Solvable potentials from below for a three-term power-law potential in two dimensions

(a) A particle in two dimensions has H = −∇² + V with V = r − 4/r + 3/r² (ħ²/2m = 1). E₀ < E₁ < … are its levels with angular momentum ℓ = 1. Bound the first levels from below, each by its own solvable potential, and enclose the spacing E₁ − E₀.
(b) As in (a), with V = r − 4/r + 5/r² and ℓ = 2.
(c) As in (a), with V = r − 4/r + 7/r² and ℓ = 3.

Bounds are rounded outwards (lower ones down, upper ones up). Percentages and bounds on E₁ − E₀ come from the rounded numbers as printed.

(a) Writing ψ = re^(iθ)f(r) makes f a radial function in 4 dimensions, with ∇²f = f″ + 3f′/r and weight r³.

By the min–max principle, V ≥ V₀ + C everywhere puts each level at least C above the matching level of V₀. The best V₀ can differ for each n.

Level n = 0. The Kratzer potential V₀ = 3/r² − 15/(2r) has levels eₙ = −225/(4(2n + 5)²). Since
  r(V − V₀ − 56/15) = r² − 56r/15 + 7/2 = (r − 28/15)² + 7/450 ≥ 0
min–max gives E₀ ≥ −9/4 + 56/15 = 89/60.

Level n = 1. The Kratzer potential V₀ = 3/r² − 10/r has levels eₙ = −100/(2n + 5)². Since
  r(V − V₀ − 39/8) = r² − 39r/8 + 6 = (r − 39/16)² + 15/256 ≥ 0
min–max gives E₁ ≥ −100/49 + 39/8 = 1111/392.

Level n = 2. The Kratzer potential V₀ = 3/r² − 15/r has levels eₙ = −225/(2n + 5)². Since
  r(V − V₀ − 53/8) = r² − 53r/8 + 11 = (r − 53/16)² + 7/256 ≥ 0
min–max gives E₂ ≥ −25/9 + 53/8 = 277/72.

Upper bounds. The eigenvalues of H on any two-dimensional subspace, its Ritz values, lie above E₀ and E₁ in turn. Take φ = r^(5/2) e^(−2r) and the orthogonal χ = (r − 9/4)φ. Matrix elements are taken as (g, Hh) = ∫(g′h′ + Vgh). Averaging over the normalized φ², ⟨rⁿ⁺¹⟩/⟨rⁿ⟩ = (n + 9)/4, so ⟨1/r²⟩ = 2/7, ⟨1/r⟩ = 1/2, ⟨r⟩ = 9/4, ⟨r²⟩ = 45/8 and ⟨r³⟩ = 495/32. Then
  (φ, Hφ) = ⟨r + 4 − 14/r + 37/(4r²)⟩ = 9/4 + 4 − 7 + 37/14 = 53/28
  (φ, Hχ) = ⟨r² + 7r/4 − 25 + 173/(4r) − 333/(16r²)⟩ = 45/8 + 63/16 − 25 + 173/8 − 333/56 = 27/112
  (χ, Hχ) = ⟨r³ − r²/2 − 495r/16 + 215/2 − 495/(4r) + 2997/(64r²)⟩ = 495/32 − 45/16 − 4455/64 + 215/2 − 495/8 + 2997/224 = 919/448
  ‖χ‖² = ⟨r² − 9r/2 + 81/16⟩ = 45/8 − 81/8 + 81/16 = 9/16
The Ritz values solve (E − 53/28)(E − 919/252) = 81/784, so E₀ ≤ 349/126 − √((221/252)² + 81/784) < 1.84 and E₁ ≤ 349/126 + √((221/252)² + 81/784) < 3.71.

So 1.48 ≤ E₀ ≤ 1.84 and 2.83 ≤ E₁ ≤ 3.71, which gives 0.99 ≤ E₁ − E₀ ≤ 2.23. Numerically (not certified) the levels are 1.797, 3.664 and 5.177, so the lower bounds 1.48, 2.83 and 3.84 miss by 17%, 45% and 72% of the first spacing.

(b) Writing ψ = r²e^(2iθ)f(r) makes f a radial function in 6 dimensions, with ∇²f = f″ + 5f′/r and weight r⁵.

Level n = 0. The Kratzer potential V₀ = 5/r² − 21/(2r) has levels eₙ = −441/(4(2n + 7)²). Since
  r(V − V₀ − 260/51) = r² − 260r/51 + 13/2 = (r − 130/51)² + 13/5202 ≥ 0
min–max gives E₀ ≥ −9/4 + 260/51 = 581/204.

Level n = 1. The Kratzer potential V₀ = 5/r² − 14/r has levels eₙ = −196/(2n + 7)². Since
  r(V − V₀ − 158/25) = r² − 158r/25 + 10 = (r − 79/25)² + 9/625 ≥ 0
min–max gives E₁ ≥ −196/81 + 158/25 = 7898/2025.

Level n = 2. The Kratzer potential V₀ = 5/r² − 14/r has levels eₙ = −196/(2n + 7)². Since
  r(V − V₀ − 25/4) = r² − 25r/4 + 10 = (r − 25/8)² + 15/64 ≥ 0
min–max gives E₂ ≥ −196/121 + 25/4 = 2241/484.

Upper bounds. Take φ = r³ e^(−2r) and the orthogonal χ = (r − 3)φ. Averaging over the normalized φ², ⟨rⁿ⁺¹⟩/⟨rⁿ⟩ = (n + 12)/4, so ⟨1/r²⟩ = 8/55, ⟨1/r⟩ = 4/11, ⟨r⟩ = 3, ⟨r²⟩ = 39/4 and ⟨r³⟩ = 273/8. Then
  (φ, Hφ) = ⟨r + 4 − 16/r + 14/r²⟩ = 3 + 4 − 64/11 + 112/55 = 177/55
  (φ, Hχ) = ⟨r² + r − 30 + 65/r − 42/r²⟩ = 39/4 + 3 − 30 + 260/11 − 336/55 = 61/220
  (χ, Hχ) = ⟨r³ − 2r² − 35r + 165 − 246/r + 126/r²⟩ = 273/8 − 39/2 − 105 + 165 − 984/11 + 1008/55 = 1539/440
  ‖χ‖² = ⟨r² − 6r + 9⟩ = 39/4 − 18 + 9 = 3/4
The Ritz values solve (E − 177/55)(E − 513/110) = 3721/36300, so E₀ ≤ 867/220 − √((159/220)² + 3721/36300) < 3.16 and E₁ ≤ 867/220 + √((159/220)² + 3721/36300) < 4.74.

So 2.84 ≤ E₀ ≤ 3.16 and 3.90 ≤ E₁ ≤ 4.74, which gives 0.74 ≤ E₁ − E₀ ≤ 1.90. Numerically (not certified) the levels are 3.137, 4.693 and 6.046, so the lower bounds 2.84, 3.90 and 4.63 miss by 19%, 51% and 91% of the first spacing.

(c) Writing ψ = r³e^(3iθ)f(r) makes f a radial function in 8 dimensions, with ∇²f = f″ + 7f′/r and weight r⁷.

Level n = 0. The Kratzer potential V₀ = 7/r² − 27/(2r) has levels eₙ = −729/(4(2n + 9)²). Since
  r(V − V₀ − 228/37) = r² − 228r/37 + 19/2 = (r − 114/37)² + 19/2738 ≥ 0
min–max gives E₀ ≥ −9/4 + 228/37 = 579/148.

Level n = 1. The Kratzer potential V₀ = 7/r² − 18/r has levels eₙ = −324/(2n + 9)². Since
  r(V − V₀ − 112/15) = r² − 112r/15 + 14 = (r − 56/15)² + 14/225 ≥ 0
min–max gives E₁ ≥ −324/121 + 112/15 = 8692/1815.

Level n = 2. The Kratzer potential V₀ = 7/r² − 18/r has levels eₙ = −324/(2n + 9)². Since
  r(V − V₀ − 37/5) = r² − 37r/5 + 14 = (r − 37/10)² + 31/100 ≥ 0
min–max gives E₂ ≥ −324/169 + 37/5 = 4633/845.

Upper bounds. Take φ = r³ e^(−2r) and the orthogonal χ = (r − 7/2)φ. Averaging over the normalized φ², ⟨rⁿ⁺¹⟩/⟨rⁿ⟩ = (n + 14)/4, so ⟨1/r²⟩ = 4/39, ⟨1/r⟩ = 4/13, ⟨r⟩ = 7/2, ⟨r²⟩ = 105/8 and ⟨r³⟩ = 105/2. Then
  (φ, Hφ) = ⟨r + 4 − 16/r + 16/r²⟩ = 7/2 + 4 − 64/13 + 64/39 = 329/78
  (φ, Hχ) = ⟨r² + r/2 − 32 + 75/r − 56/r²⟩ = 105/8 + 7/4 − 32 + 300/13 − 224/39 = 5/24
  (χ, Hχ) = ⟨r³ − 3r² − 143r/4 + 198 − 329/r + 196/r²⟩ = 105/2 − 315/8 − 1001/8 + 198 − 1316/13 + 784/39 = 190/39
  ‖χ‖² = ⟨r² − 7r + 49/4⟩ = 105/8 − 49/2 + 49/4 = 7/8
The Ritz values solve (E − 329/78)(E − 1520/273) = 25/504, so E₀ ≤ 137/28 − √((737/1092)² + 25/504) < 4.19 and E₁ ≤ 137/28 + √((737/1092)² + 25/504) < 5.61.

So 3.91 ≤ E₀ ≤ 4.19 and 4.78 ≤ E₁ ≤ 5.61, which gives 0.59 ≤ E₁ − E₀ ≤ 1.70. Numerically (not certified) the levels are 4.179, 5.567 and 6.816, so the lower bounds 3.91, 4.78 and 5.48 miss by 19%, 57% and 96% of the first spacing.